# Finding the square that refutes an approximate density matrix: one S–H σ bond and two lone pairs of the molecule CH₄OS (SMILES COS) with its S–H7 bond stretched to 2.10 Å

The molecule CH₄OS (SMILES COS), with its S–H7 bond stretched from 1.35 to 2.10 Å. We keep 6 electrons in 4 localized RHF/cc-pVDZ orbitals, and freeze the other 28. Filled in the mean field: 1 = s(S), 2 = σ(S–H7), 3 = p(S). Empty: 4 = σ*(S–H7).

H = Σ h_pq E_pq + ½ Σ (pq|rs) (E_pq E_rs − δ_qr E_ps), where E_pq = a†_p↑ a_q↑ + a†_p↓ a_q↓. It is defined by these rounded integrals, in units of 10 millihartree, with h_pq = h_qp and (pq|rs) = (qp|rs) = (rs|pq). Any others are zero.
h11 = −286, h22 = −218, h33 = −238, h44 = −196, h12 = −15, h14 = −7, h24 = −34
(11|11) = 56, (11|22) = 34, (11|33) = 48, (11|44) = 35, (22|22) = 44, (22|33) = 33, (22|44) = 43, (33|33) = 48, (33|44) = 34, (44|44) = 44
(12|12) = 4, (13|13) = 10, (14|14) = 5, (23|23) = 2, (24|24) = 14, (34|34) = 2
(11|12) = −1, (11|14) = −2, (11|24) = 12, (22|12) = 4, (22|14) = 4, (22|24) = −3, (33|12) = 1, (33|14) = 1, (33|24) = 10, (44|12) = 2, (44|14) = 3, (44|24) = −4
(12|14) = 4, (13|23) = 1, (13|34) = 1, (14|24) = −1, (23|34) = 1

Proved bounds are rounded outwards. Means, estimates and other approximate numbers below are rounded one at a time, so a list of them can miss its exact total in the last digit, and one that shows as zero may just be small.

Several common approximations to the lowest energy E of 6 electrons aren't the energy of any state, so they can fall below E. When one does, its one- and two-electron density matrices must give a negative mean to some operator that is really nonnegative. The aim is to find a simple one, a square |A|² = A†A, since the same squares are what a rigorous lower bound would need.

## A trial state

H is small enough to diagonalize numerically, so we use the ground state and its energy to choose a short trial state, allowing up to six configurations and 20 determinants in all. For an upper bound, mix these configurations, where |↑↓22⟩ means a†_1↑ a†_2↓ a†_3↑ a†_3↓ a†_4↑ a†_4↓ acting on the vacuum, and so on:
φ1 = |2220⟩
φ2 = |2022⟩
φ3 = |↑↓22⟩ − |↓↑22⟩
φ4 = |2↑2↓⟩ − |2↓2↑⟩
φ5 = |0222⟩
φ6 = |↑22↓⟩ − |↓22↑⟩
The determinant |2220⟩ has the energy −2·286 − 2·218 − 2·238 + 56 + 44 + 48 + 4·34 + 4·48 + 4·33 − 2·4 − 2·10 − 2·2 = −908. By the Slater–Condon rules, the lower triangle of ⟨φi|H + 908|φj⟩ is
φ1: 0
φ2: 14, 50
φ3: 2, −20, 170
φ4: 4, 2, 2, 76
φ5: 5, 4, −10, −8, 144
φ6: 0, 0, 36, 14, 10, 124
Take ψ = 100 φ1 − 27 φ2 − 5 φ3 − 5 φ4 − 3 φ5 + 2 φ6. Then ⟨ψ|H + 908|ψ⟩ = −45980 and ⟨ψ|ψ⟩ = 10846, so E ≤ −908 − 45980/10846 ≤ −912.23.

## Three approximations

For each excited configuration φk, let v be its matrix element with φ1, d its diagonal element in the matrix above, and s = ⟨φk|φk⟩. Second-order (Epstein–Nesbet) perturbation theory gives it the amplitude −v/d and lowers the energy by v²/d. Treating the excitations as independent solves each 2 × 2 problem with φ1 exactly, which lowers the energy by √((d/2s)² + v²/s) − d/2s. The coupled electron pair approximation CEPA(0) keeps the couplings between the excitations, and solves Σ_l K_kl t_l = −v_k, with K the excited configurations' block of the matrix above. Each excitation then lowers the energy by −v t. We confine all three methods to these configurations, which we picked from the single and double excitations of φ1 in the ground state.

| configuration | v | d | s | second order | independent | CEPA(0) t | −v t |
| --- | --- | --- | --- | --- | --- | --- | --- |
| φ2 | 14 | 50 | 1 | 3.920 | 3.653 | −0.2964 | 4.150 |
| φ3 | 2 | 170 | 2 | 0.024 | 0.024 | −0.053 | 0.106 |
| φ4 | 4 | 76 | 2 | 0.211 | 0.209 | −0.0515 | 0.206 |
| φ5 | 5 | 144 | 1 | 0.174 | 0.173 | −0.0347 | 0.174 |
| φ6 | 0 | 124 | 2 | 0.000 | 0.000 | 0.024 | 0.000 |

The energies are about −912.33 from second-order perturbation theory, −912.06 from independent excitations and −912.64 from CEPA(0). Diagonalizing gives E ≈ −912.27 (computed, not proved), so two of them are too low. Consider CEPA(0).

## Its density matrices

The linear equations make ⟨u|H − E₁|u⟩ stationary, for u = φ1 + Σ t φ and E₁ the energy of φ1, and its value is then Σ v t. So the method's energy is Σ w ⟨u|H|u⟩ for these unnormalized vectors u and weights w, with the amplitudes rounded:
u1 = φ1 − 0.296 φ2 − 0.053 φ3 − 0.052 φ4 − 0.035 φ5 + 0.024 φ6, with w = 1
u2 = φ1, with w = −0.101019
The last weight makes Σ w ⟨u|u⟩ = 1. With these rounded amplitudes, taking the means of all one- and two-electron operators by the same rule gives the energy −912.64 and the occupations (1.991, 1.814, 2.000, 0.195), after rounding. Only φ1 has a negative weight. So a square can be negative only if it is smaller on u1 than on φ1, for their lengths.

## The search

Let P_pp = a_p↓ a_p↑ and P_pq = a_q↓ a_p↑ + a_p↓ a_q↑ remove singlet pairs, let R_pq = (√2 a_q↑ a_p↑, a_q↓ a_p↑ + a_q↑ a_p↓, √2 a_q↓ a_p↓) remove a triplet pair, and let S_pq = ½ a_p† σ a_q, with σ the Pauli matrices. Write P12 for P_pq with p = 1 and q = 2, and so on, and sum a vector's square over its components. Squares of the P and R make up the D condition, those of their adjoints the Q condition, and those of the E and S the G condition. In each of the six types P, R, P†, R†, E and S, start from an operator A that annihilates φ1, and an operator B that takes φ1, or another configuration, to the same place as A takes an excited configuration. The mean of |A + cB|² is least at c = −⟨A†B⟩/⟨B†B⟩, where it is ⟨A†A⟩ − ⟨A†B⟩²/⟨B†B⟩. To find such pairs, compute these means for every A that annihilates φ1 and every B of its type that doesn't, apart from the E_pp and S_pp.

Of the 34 pairs with |⟨A†B⟩| > 0.02 and ⟨B†B⟩ > 0.1, the table has the eight with the largest ⟨A†B⟩²/⟨B†B⟩, taking at most two of each type.

| A | B | ⟨A†A⟩ | ⟨A†B⟩ | ⟨B†B⟩ | least mean |
| --- | --- | --- | --- | --- | --- |
| P24 | P22 | 0.0200 | −0.1015 | 0.9014 | 0.0086 |
| P44 | P22 | 0.0945 | −0.2960 | 0.9014 | −0.0027 |
| R14 | R12 | 0.5588 | −0.2120 | 5.4136 | 0.5505 |
| R34 | R23 | 0.58643 | 0.21202 | 5.44123 | 0.5782 |
| P12† | P44† | 0.0112 | 0.1060 | 0.8990 | −0.0013 |
| P22† | P44† | 0.08762 | −0.29600 | 0.89898 | −0.0098 |
| E24 | E42 | 0.19167 | −0.59200 | 1.80993 | −0.0020 |
| S24 | S42 | 0.1356 | 0.4440 | 1.3493 | −0.0105 |

An operator can take part in several excitations, and then it needs a partner for each. So in each type, take up to ten operators from the leading pairs, and try every set of two to four of them that has an A and a B and is connected by means above 0.02 in size. The best set is the one whose matrix of means ⟨X†Y⟩ has the lowest eigenvalue, after a penalty for each extra operator. Of the 124 sets tried, here is the best in each type, unless it has only two operators, with the lower triangle of its matrix of means.

For removing a singlet pair:
P44: 0.0945
P22: −0.2960, 0.9014
P12: 0.1060, 0.0062, 1.8158
Before rounding, its lowest eigenvalue is about −0.0083.

For removing a triplet pair:
R14: 0.5588
R24: 0.1127, 0.0277
R12: −0.2120, −0.1224, 5.4136
Before rounding, its lowest eigenvalue is about 0.0036.

For moving an electron:
E24: 0.1917
E41: 0.1060, 1.8057
E42: −0.5920, −0.0025, 1.8099
Before rounding, its lowest eigenvalue is about −0.0073.

For moving an electron with a spin matrix:
S24: 0.1356
S41: −0.0795, 1.3525
S42: 0.4440, 0.0019, 1.3493
Before rounding, its lowest eigenvalue is about −0.0137.

## A negative square

Among the best sets of each type, the most negative eigenvalue is about −0.0137, and comes from moving an electron with a spin matrix. Rounding its eigenvector gives the square
|S24 + 0.06 S41 − 0.33 S42|²
Its matrix elements ⟨u|·|u⟩ in u1 and u2 are about 0.001842 and 0.168750. With their weights these add up to about −0.01520, and exact arithmetic confirms that the sum is negative. In ψ, which is a real state, the same square has the mean 0.00514.

## Result

So it is proved that no state, pure or mixed, has these density matrices: they break the G condition. The lowest eigenvalues of the whole D, Q and G matrices, in these operators, are about −0.0103, −0.0112 and −0.0201. Imposing all three conditions and minimizing gives a lower bound of about −912.27 (computed, not proved), which rules out the approximate energy too, by 0.37.

# The same method for one C–H σ bond and one C–Se σ bond of methaneselenol with its C–Se–H6 angle at 85°

Methaneselenol (CH₄Se, SMILES C[SeH]), with its C–Se–H6 angle set to 85°. Bond lengths in Å: C–Se 1.96; C–H4 1.09. We keep 4 electrons in 4 localized RHF/def2-SVP orbitals, and freeze the other 40. Filled in the mean field: 1 = σ(C–H4), 2 = σ(C–Se). Empty: 3 = σ*(C–Se), 4 = σ*(C–H4).

H = Σ h_pq E_pq + ½ Σ (pq|rs) (E_pq E_rs − δ_qr E_ps), where E_pq = a†_p↑ a_q↑ + a†_p↓ a_q↓. It is defined by these rounded integrals, in units of 10 millihartree, with h_pq = h_qp and (pq|rs) = (qp|rs) = (rs|pq). Any others are zero.
h11 = −212, h22 = −193, h33 = −129, h44 = −124, h12 = −14, h13 = −5, h14 = −14, h23 = −26, h24 = −5, h34 = −3
(11|11) = 70, (11|22) = 38, (11|33) = 38, (11|44) = 63, (22|22) = 56, (22|33) = 48, (22|44) = 38, (33|33) = 46, (33|44) = 38, (44|44) = 63
(12|12) = 2, (13|13) = 2, (14|14) = 15, (23|23) = 12, (24|24) = 2, (34|34) = 2
(11|12) = 2, (11|13) = 1, (11|23) = 11, (11|24) = 2, (11|34) = 1, (22|12) = 2, (22|13) = 2, (22|14) = 8, (22|23) = 5, (22|24) = 1, (22|34) = 1, (33|12) = 1, (33|13) = 2, (33|14) = 8, (33|23) = 6, (44|12) = 1, (44|14) = −1, (44|23) = 12, (44|24) = 1
(12|13) = 2, (12|14) = 1, (12|23) = 1, (12|24) = 1, (12|34) = 1, (13|14) = 1, (13|24) = 1, (13|34) = 2, (14|23) = 5, (14|34) = −1, (24|34) = 2

Several common approximations to the lowest energy E of 4 electrons aren't the energy of any state, so they can fall below E.

## A trial state

H is small enough to diagonalize numerically, so we use the ground state and its energy to choose a short trial state, allowing up to six configurations and 20 determinants in all. For an upper bound, mix these configurations, where |2↑↓0⟩ means a†_1↑ a†_1↓ a†_2↑ a†_3↓ acting on the vacuum, and so on:
φ1 = |2200⟩
φ2 = |0202⟩
φ3 = |2020⟩
φ4 = |↑↑↓↓⟩ − 2|↑↓↑↓⟩ + |↑↓↓↑⟩ + |↓↑↑↓⟩ − 2|↓↑↓↑⟩ + |↓↓↑↑⟩
φ5 = |2↑↓0⟩ − |2↓↑0⟩
φ6 = |↑20↓⟩ − |↓20↑⟩
The determinant |2200⟩ has the energy −2·212 − 2·193 + 70 + 56 + 4·38 − 2·2 = −536. By the Slater–Condon rules, the lower triangle of ⟨φi|H + 536|φj⟩ is
φ1: 0
φ2: 15, 169
φ3: 12, 0, 118
φ4: 30, 24, 24, 1830
φ5: −2, 0, 0, 6, 136
φ6: 2, 0, 0, 0, 18, 192
Take ψ = 200 φ1 − 17 φ2 − 19 φ3 − 3 φ4 + 3 φ5 − 2 φ6. Then ⟨ψ|H + 536|ψ⟩ = −118439 and ⟨ψ|ψ⟩ = 40784, so E ≤ −536 − 118439/40784 ≤ −538.90.

## Three approximations

| configuration | v | d | s | second order | independent | CEPA(0) t | −v t |
| --- | --- | --- | --- | --- | --- | --- | --- |
| φ2 | 15 | 169 | 1 | 1.331 | 1.321 | −0.0868 | 1.302 |
| φ3 | 12 | 118 | 1 | 1.220 | 1.208 | −0.0988 | 1.186 |
| φ4 | 30 | 1830 | 12 | 0.492 | 0.490 | −0.014 | 0.420 |
| φ5 | −2 | 136 | 2 | 0.029 | 0.029 | 0.017 | 0.034 |
| φ6 | 2 | 192 | 2 | 0.021 | 0.021 | −0.012 | 0.024 |

The energies are about −539.09 from second-order perturbation theory, −539.07 from independent excitations and −538.97 from CEPA(0). Diagonalizing gives E ≈ −539.05 (computed, not proved), so two of them are too low. Consider second-order perturbation theory.

## Its density matrices

For u = φ1 + t φk, and E₁ the energy of φ1, ⟨u|H − E₁|u⟩ is 2tv + t²d, which is −v²/d at t = −v/d. So the method's energy is Σ w ⟨u|H|u⟩ for these unnormalized vectors u and weights w, with the amplitudes rounded:
u1 = φ1 − 0.089 φ2, with w = 1
u2 = φ1 − 0.102 φ3, with w = 1
u3 = φ1 − 0.016 φ4, with w = 1
u4 = φ1 + 0.015 φ5, with w = 1
u5 = φ1 − 0.01 φ6, with w = 1
u6 = φ1, with w = −4.022047
With these rounded amplitudes, taking the means of all one- and two-electron operators by the same rule gives the energy −539.09 and the occupations (1.981, 1.976, 0.024, 0.019), after rounding. Only φ1 has a negative weight. So a square can be negative only if it is smaller on the other vectors, taken together, than on φ1, for their lengths.

## The search

Of the 30 pairs with |⟨A†B⟩| > 0.02 and ⟨B†B⟩ > 0.1, the table has the eight with the largest ⟨A†B⟩²/⟨B†B⟩, taking at most two of each type.

| A | B | ⟨A†A⟩ | ⟨A†B⟩ | ⟨B†B⟩ | least mean |
| --- | --- | --- | --- | --- | --- |
| P33 | P22 | 0.010404 | −0.102000 | 0.986074 | −0.0001 |
| P44 | P11 | 0.0079 | −0.0890 | 0.9888 | −0.0001 |
| P11† | P44† | 0.0079 | −0.0890 | 0.9888 | −0.0001 |
| P22† | P33† | 0.010404 | −0.102000 | 0.986074 | −0.0001 |
| E14 | E41 | 0.0209 | −0.1780 | 1.9826 | 0.0049 |
| E23 | E32 | 0.0263 | −0.2040 | 1.9777 | 0.0053 |
| S14 | S41 | 0.0123 | 0.1335 | 1.4836 | 0.0003 |
| S23 | S32 | 0.0160 | 0.1530 | 1.4795 | 0.0002 |

Of the 54 sets tried, here is the best in each type, unless it has only two operators, with the lower triangle of its matrix of means.

For removing a singlet pair:
P33: 0.0104
P23: 0.0000, 0.0055
P22: −0.1020, 0.0300, 0.9861
Before rounding, its lowest eigenvalue is about −0.0017.

For removing a triplet pair:
R13: 0.0699
R24: 0.0000, 0.0543
R34: 0.0000, 0.0000, 0.0015
R12: 0.0900, 0.0600, 0.0960, 5.8712
Before rounding, its lowest eigenvalue is about −0.0001.

For adding a singlet pair:
P22†: 0.0104
P23†: 0.0000, 0.0055
P33†: −0.1020, −0.0300, 0.9861
Before rounding, its lowest eigenvalue is about −0.0017.

For adding a triplet pair:
R12†: 0.0015
R13†: 0.0000, 0.0543
R24†: 0.0000, 0.0000, 0.0699
R34†: 0.0960, −0.0600, −0.0900, 5.8712
Before rounding, its lowest eigenvalue is about −0.0001.

For moving an electron:
E14: 0.0209
E23: 0.0000, 0.0263
E32: −0.0960, −0.2040, 1.9777
E41: −0.1780, −0.0960, 0.0000, 1.9826
Before rounding, its lowest eigenvalue is about −0.0177.

For moving an electron with a spin matrix:
S14: 0.0123
S23: 0.0000, 0.0160
S32: 0.0240, 0.1530, 1.4795
S41: 0.1335, 0.0240, 0.0000, 1.4836
Before rounding, its lowest eigenvalue is about −0.0048.

## A negative square

Among the best sets of each type, the most negative eigenvalue is about −0.0177, and comes from moving an electron. Rounding its eigenvector gives the square
|E14 + 0.99 E23 + 0.15 E32 + 0.14 E41|²
Its matrix elements ⟨u|·|u⟩ in u1, u2, u3, u4, u5 and u6 are about 0.05056, 0.04441, 0.03811, 0.08512, 0.08462 and 0.08420. With their weights these add up to about −0.03584, and exact arithmetic confirms that the sum is negative. In ψ, which is a real state, the same square has the mean 0.00207.

## Result

So it is proved that no state, pure or mixed, has these density matrices: they break the G condition. The lowest eigenvalues of the whole D, Q and G matrices, in these operators, are about −0.0017, −0.0017 and −0.0181. Imposing all three conditions and minimizing gives a lower bound of about −539.13 (computed, not proved), which is 0.04 below the approximate energy. So these squares rule out the method's density matrices, but this bound doesn't rule out its energy.

# The same method for one C–H σ bond and one C–Se σ bond of methaneselenol with its C–Se–H6 angle at 165°

Methaneselenol (CH₄Se, SMILES C[SeH]), with its C–Se–H6 angle set to 165°. Bond lengths in Å: C–Se 1.96; C–H4 1.09. We keep 4 electrons in 4 localized RHF/def2-SVP orbitals, and freeze the other 40. Filled in the mean field: 1 = σ(C–H4), 2 = σ(C–Se). Empty: 3 = σ*(C–Se), 4 = σ*(C–H4).

H = Σ h_pq E_pq + ½ Σ (pq|rs) (E_pq E_rs − δ_qr E_ps), where E_pq = a†_p↑ a_q↑ + a†_p↓ a_q↓. It is defined by these rounded integrals, in units of 10 millihartree, with h_pq = h_qp and (pq|rs) = (qp|rs) = (rs|pq). Any others are zero.
h11 = −210, h22 = −189, h33 = −139, h44 = −121, h12 = −11, h13 = −5, h14 = −13, h23 = −20, h24 = −3, h34 = −5
(11|11) = 70, (11|22) = 34, (11|33) = 42, (11|44) = 64, (22|22) = 54, (22|33) = 48, (22|44) = 34, (33|33) = 52, (33|44) = 42, (44|44) = 63
(12|12) = 1, (13|13) = 2, (14|14) = 15, (23|23) = 12, (24|24) = 1, (34|34) = 2
(11|12) = 1, (11|23) = 11, (11|24) = 2, (22|12) = 2, (22|13) = 3, (22|14) = 7, (22|34) = 1, (33|12) = 2, (33|13) = 2, (33|14) = 10, (33|23) = 7, (44|12) = 1, (44|14) = −1, (44|23) = 11, (44|24) = 2
(12|13) = 2, (12|14) = 1, (12|23) = 1, (12|24) = 1, (12|34) = 1, (13|14) = 1, (13|24) = 1, (13|34) = 2, (14|23) = 4, (23|24) = 1, (24|34) = 1

Several common approximations to the lowest energy E of 4 electrons aren't the energy of any state, so they can fall below E.

## A trial state

H is small enough to diagonalize numerically, so we use the ground state and its energy to choose a short trial state, allowing up to six configurations and 20 determinants in all. For an upper bound, mix these configurations, where |20↑↓⟩ means a†_1↑ a†_1↓ a†_3↑ a†_4↓ acting on the vacuum, and so on:
φ1 = |2200⟩
φ2 = |0202⟩
φ3 = |2020⟩
φ4 = |↑↑↓↓⟩ − 2|↑↓↑↓⟩ + |↑↓↓↑⟩ + |↓↑↑↓⟩ − 2|↓↑↓↑⟩ + |↓↓↑↑⟩
φ5 = |0220⟩
φ6 = |20↑↓⟩ − |20↓↑⟩
The determinant |2200⟩ has the energy −2·210 − 2·189 + 70 + 54 + 4·34 − 2·1 = −540. By the Slater–Condon rules, the lower triangle of ⟨φi|H + 540|φj⟩ is
φ1: 0
φ2: 15, 171
φ3: 12, 0, 128
φ4: 24, 18, 18, 1884
φ5: 2, 2, 1, −6, 158
φ6: 2, 0, −12, 42, 0, 338
Take ψ = 100 φ1 − 9 φ2 − 9 φ3 − φ4 − φ5 − φ6. Then ⟨ψ|H + 540|ψ⟩ = −27043 and ⟨ψ|ψ⟩ = 10177, so E ≤ −540 − 27043/10177 ≤ −542.65.

## Three approximations

| configuration | v | d | s | second order | independent | CEPA(0) t | −v t |
| --- | --- | --- | --- | --- | --- | --- | --- |
| φ2 | 15 | 171 | 1 | 1.316 | 1.306 | −0.08644 | 1.297 |
| φ3 | 12 | 128 | 1 | 1.125 | 1.115 | −0.09287 | 1.114 |
| φ4 | 24 | 1884 | 12 | 0.306 | 0.305 | −0.01089 | 0.261 |
| φ5 | 2 | 158 | 1 | 0.025 | 0.025 | −0.0114 | 0.023 |
| φ6 | 2 | 338 | 2 | 0.012 | 0.012 | −0.008 | 0.016 |

The energies are about −542.78 from second-order perturbation theory, −542.76 from independent excitations and −542.71 from CEPA(0). Diagonalizing gives E ≈ −542.74 (computed, not proved), so two of them are too low. Consider second-order perturbation theory.

## Its density matrices

For u = φ1 + t φk, and E₁ the energy of φ1, ⟨u|H − E₁|u⟩ is 2tv + t²d, which is −v²/d at t = −v/d. So the method's energy is Σ w ⟨u|H|u⟩ for these unnormalized vectors u and weights w, with the amplitudes rounded:
u1 = φ1 − 0.088 φ2, with w = 1
u2 = φ1 − 0.094 φ3, with w = 1
u3 = φ1 − 0.013 φ4, with w = 1
u4 = φ1 − 0.013 φ5, with w = 1
u5 = φ1 − 0.006 φ6, with w = 1
u6 = φ1, with w = −4.018849
With these rounded amplitudes, taking the means of all one- and two-electron operators by the same rule gives the energy −542.78 and the occupations (1.982, 1.980, 0.020, 0.018), after rounding. Only φ1 has a negative weight. So a square can be negative only if it is smaller on the other vectors, taken together, than on φ1, for their lengths.

## The search

Of the 17 pairs with |⟨A†B⟩| > 0.02 and ⟨B†B⟩ > 0.1, the table has the eight with the largest ⟨A†B⟩²/⟨B†B⟩, taking at most two of each type.

| A | B | ⟨A†A⟩ | ⟨A†B⟩ | ⟨B†B⟩ | least mean |
| --- | --- | --- | --- | --- | --- |
| P33 | P22 | 0.0090 | −0.0940 | 0.9891 | 0.0001 |
| P44 | P11 | 0.0077 | −0.0880 | 0.9901 | −0.0001 |
| P11† | P44† | 0.0079 | −0.0880 | 0.9902 | 0.0001 |
| P22† | P33† | 0.0089 | −0.0940 | 0.9889 | 0.0000 |
| E14 | E41 | 0.0185 | −0.1760 | 1.9831 | 0.0029 |
| E23 | E32 | 0.02079 | −0.18800 | 1.98083 | 0.0029 |
| S14 | S41 | 0.01187 | 0.13200 | 1.48529 | 0.0001 |
| S23 | S32 | 0.0136 | 0.1410 | 1.4836 | 0.0002 |

Of the 22 sets tried, here is the best in each type, unless it has only two operators, with the lower triangle of its matrix of means.

For moving an electron:
E14: 0.0185
E23: 0.0000, 0.0208
E32: −0.0780, −0.1880, 1.9808
E41: −0.1760, −0.0780, 0.0000, 1.9831
Before rounding, its lowest eigenvalue is about −0.0142.

## A negative square

Among the best sets of each type, the most negative eigenvalue is about −0.0142, and comes from moving an electron. Rounding its eigenvector gives the square
|E14 + E23 + 0.13 E32 + 0.13 E41|²
Its matrix elements ⟨u|·|u⟩ in u1, u2, u3, u4, u5 and u6 are about 0.03759, 0.03669, 0.03323, 0.06760, 0.06767 and 0.06760. With their weights these add up to about −0.02889, and exact arithmetic confirms that the sum is negative. In ψ, which is a real state, the same square has the mean 0.00155.

## Result

So it is proved that no state, pure or mixed, has these density matrices: they break the G condition. The lowest eigenvalues of the whole D, Q and G matrices, in these operators, are about −0.0017, −0.0014 and −0.0143. Imposing all three conditions and minimizing gives a lower bound of about −542.81 (computed, not proved), which is 0.03 below the approximate energy. So these squares rule out the method's density matrices, but this bound doesn't rule out its energy.